Quantum bond vibrations in a C₁₆H₁₂ skeleton with one five-membered ring, one seven-membered ring and one eight-membered ring

In a Su–Schrieffer–Heeger model without Coulomb terms, 16 π electrons in all, each of spin ½, move on 16 carbon atoms, bonded along 1–2–3–4–5–6–7–8–1, 4–16–15–14–13–12–5, 6–11–10–9–7. The one-electron matrix h has −t on each of the 18 bonds, and each t is the coordinate of its own untruncated oscillator, with the potential (t − 1)²/κ and the quantum ω. In units of an unstrained bond's hopping, κ = 1 and ω = 0.2. Enclose the ground energy E, counted from the free oscillators' zero-point energy.

Bounds are rounded outwards (lower ones down, upper ones up), and both terms of a bond's energy are rounded so as to lower it. The tables' gaps come from the printed numbers.

At t = 1, det(x + h) = (x² + x − 1)(x¹⁴ − x¹³ − 16x¹² + 15x¹¹ + 98x¹⁰ − 85x⁹ − 290x⁸ + 225x⁷ + 429x⁶ − 272x⁵ − 299x⁴ + 117x³ + 87x² − 6x − 4). The occupied Hückel levels are −2.412, −2.013, −1.709, −1.451, −1.292, −0.957, −0.618, −0.238, which before rounding give −21.378. A Lewis structure that doubles 1–2, 3–4, 5–12, 6–11, 7–8, 9–10, 13–14, 15–16, at t = 2, gives E ≤ −8·3 = −24.

At any geometry the electrons' energy is at least −tr|X|, with X = h − μ, and tr|X| ≤ tr(A + XA⁻¹X)/2 for every matrix A > 0. That is quadratic in the t's, so H lies above a set of softened harmonic oscillators. For μ = 0 and a diagonal A, each atom adds −A/2. A bond gains −ct², with c the mean of 1/A on its two atoms, and its ground energy is −c/(1 − κc) + (ω/2)(√(1 − κc) − 1).
A = 2.5, as in McClelland's bound, gives E ≥ −16·1.25 − 18(0.6667 + 0.0226) = −32.4074. Better, take A = 2.4 on the twelve atoms with two bonds and 2.8 on the four atoms with three bonds:
nine bonds of type 2–2: c = 5/12, 1 − κc = 7/12, energy −0.7143 − 0.0237
six bonds of type 2–3: c = 65/168, 1 − κc = 103/168, energy −0.6311 − 0.0217
three bonds of type 3–3: c = 5/14, 1 − κc = 9/14, energy −0.5556 − 0.0199
So E ≥ −(12·2.4 + 4·2.8)/2 − 9·0.738 − 6·0.6528 − 3·0.5755 = −32.2853.

From above, relaxing the bonds to t = 1 + κp, with p the bond order, moves the levels to −3.75, −3.22, −2.79, −2.30, −2.11, −1.56, −0.99, −0.56, at an elastic cost of 6.641. From the unrounded levels, that determinant gives E ≤ −27.928, and mixing in states with one phonon and one electron–hole pair gives E ≤ −28.076 (20 ms). The unrounded levels' HOMO–LUMO gap goes from 0.471 to 1.073. The tables give upper minus lower bound relative to the upper bound's gain over Hückel, here 6.698. The choice A = |X|, with μ at the Fermi level, makes the inequality exact at one geometry. At the relaxed one its diagonal is 2.12, 2.12, 2.09, 2.36, 2.33, 2.34, 2.36, 2.09, 2.07, 2.13, 2.08, 2.08, 2.12, 2.10, 2.12, 2.06. The first two rows are worked above, and each later bound is a separate certificate with a full matrix A.
A | E ≥ | gap
a number | −32.4074 | 65%
by number of bonds | −32.2853 | 63%
|X| with every t ≈ 1.59 | no bound: the oscillators are unstable | undefined
|X| at the relaxed geometry | −28.780 | 11%
optimized (20 ms) | −28.698 | 9.3%

At the relaxed geometry the comparison potential touches the true one and is convex, so for classical nuclei that geometry is the global minimum (to 10⁻⁶ in energy). The optimized A leaves frequencies of 0.37 to 0.80 times ω. Against the determinant it loses 0.770, 7.4% of that in the potential's minimum and 92.6% in zero-point energy, while the phonon admixture gains 0.148. Uncertified:
bonds | Hückel p | relaxed t | mean t in the lower bound
1–2 | 0.54 | 1.38 | 1.46
1–8 | 0.74 | 1.86 | 1.76
2–3 | 0.74 | 1.85 | 1.76
3–4, 7–8 | 0.49 | 1.37 | 1.44
4–5 | 0.49 | 1.51 | 1.47
4–16 | 0.59 | 1.65 | 1.59
5–6 | 0.44 | 1.43 | 1.43
5–12 | 0.61 | 1.59 | 1.59
6–7 | 0.50 | 1.52 | 1.47
6–11 | 0.61 | 1.59 | 1.60
7–9 | 0.59 | 1.65 | 1.60
9–10 | 0.66 | 1.62 | 1.63
10–11 | 0.64 | 1.68 | 1.63
12–13 | 0.65 | 1.68 | 1.64
13–14 | 0.64 | 1.61 | 1.62
14–15 | 0.63 | 1.67 | 1.62
15–16 | 0.66 | 1.62 | 1.64

one change | range of relaxed t | E ≥, relaxed A | E ≥, optimized A | E ≤ | gap
ω = 0.03 | as above | −28.056 | −28.054 | −27.952 | 1.6%
ω = 0.3 | as above | −29.206 | −29.044 | −28.140 | 13%
ω = 0.5 | as above | −30.058 | −29.692 | −28.252 | 21%
ω = 1 | as above | −32.187 | −31.146 | −28.476 | 38%
κ = 0.1 | 1.04 to 1.07 | −22.135 | −22.133 | −22.050 | 12%
κ = 0.2 | 1.09 to 1.15 | −22.885 | −22.878 | −22.721 | 12%
κ = 0.3 | 1.13 to 1.23 | −23.631 | −23.617 | −23.390 | 11%
κ = 1.2 | 1.41 to 2.05 | unstable | −30.140 | −29.424 | 8.9%
κ = 1.5 | 1.47 to 2.35 | unstable | −32.308 | −31.456 | 8.5%